The total spin of the ground state of a Heisenberg magnet on a tetrahedron

Site i has spin sᵢ and spin vector Sᵢ (ħ = 1). How large can the total spin of a ground state be, and how much does a larger spin cost?
  (a) H = 2S₁·S₂ + S₁·S₃ + 2S₁·S₄ + S₂·S₃ + S₂·S₄ + 2S₃·S₄, with all spins 3/2
  (b) H = S₁·S₂ + 3S₁·S₃ + S₁·S₄ + S₂·S₃ + 3S₂·S₄ + S₃·S₄, with all spins 1

(a) First take the state with
  S₁ + S₃ (spin 3) and S₂ + S₄ (spin 3) coupled to spin 0, with scalar product −12
In a group of sites at its largest spin p, Sᵢ acts as sᵢ/p times the group's spin, and an inner bond gives sᵢsⱼ. This gives ⟨H⟩ = 2·(−3) + 9/4 + 2·(−3) − 3 + 9/4 + 2·(−3) = −33/2 = −16.5.

If the spins of two groups of sites add up to p ≥ q, the scalar product of their spin vectors is at least −q(p + 1). Over all pairs of a group with total spin S, Σ Sᵢ·Sⱼ = [S(S+1) − Σ sᵢ(sᵢ+1)]/2. Two groups of sites whose spins add up to p and q have, at total spin S, a scalar product of at least [S(S+1) − p(p+1) − q(q+1)]/2. When a block's field μ equals one of its allowed values of S, S(S+1)/2 − μS is least there. A multiplet of spin 1 or more has a member with Σᵢ Sᵢᶻ ≥ 1. On it, write H as the sum of the left sides in
  (1/2)[S₁·S₂ − (S₁ + S₂)ᶻ] ≥ (1/2)[(2 − 2·(15/4))/2 − 1] = −15/8
  (1/2)[S₃·S₄ − (S₃ + S₄)ᶻ] ≥ −15/8
  (1/2)S₁·(S₂ + S₄) ≥ −(1/2)·(3/2)·4 = −3
  (1/2)S₄·(S₁ + S₃) ≥ −3
  S₁·S₂ + S₁·S₃ + S₁·S₄ + S₂·S₃ + S₂·S₄ + S₃·S₄ − (S₁ + S₂ + S₃ + S₄)ᶻ ≥ (2 − 4·(15/4))/2 − 1 = −15/2
  (3/2)Σᵢ Sᵢᶻ ≥ 3/2
The shared terms add up: 1/2 + 1/2 + 1 = 2 for S₁·S₂, S₃·S₄, S₁·S₄; −1/2 − 1 + 3/2 = 0 for S₁ᶻ, S₂ᶻ, S₃ᶻ, S₄ᶻ. So its energy is at least −63/4 = −15.75.

Every ground state therefore has spin 0, and reaching spin 1 costs at least −63/4 + 33/2 = 3/4 = 0.75. Numerically (uncertified) the two energies are −16.681 and −15.205, so that is 51% of the true cost.

(b) First take the state with
  the singlets S₁·S₃ = S₂·S₄ = −2
A bond between separate factors of the state gives ⟨Sᵢᶻ⟩⟨Sⱼᶻ⟩. This gives ⟨H⟩ = 3·(−2) + 3·(−2) = −12.

A multiplet of spin 1 or more has a member with Σᵢ Sᵢᶻ ≥ 1. On it, write H as the sum of the left sides in
  2[S₁·S₃ − (S₁ + S₃)ᶻ] ≥ 2[(2 − 2·2)/2 − 1] = −4
  2[S₂·S₄ − (S₂ + S₄)ᶻ] ≥ −4
  S₁·S₂ + S₁·S₃ + S₁·S₄ + S₂·S₃ + S₂·S₄ + S₃·S₄ − (S₁ + S₂ + S₃ + S₄)ᶻ ≥ (2 − 4·2)/2 − 1 = −4
  3Σᵢ Sᵢᶻ ≥ 3
Here 2 + 1 = 3 for S₁·S₃, S₂·S₄; −2 − 1 + 3 = 0 for S₁ᶻ, S₃ᶻ, S₂ᶻ, S₄ᶻ. So its energy is at least −9.

Every ground state therefore has spin 0, and reaching spin 1 costs at least −9 + 12 = 3. Numerically the two energies are −12.000 and −9.000, so that is all of the true cost.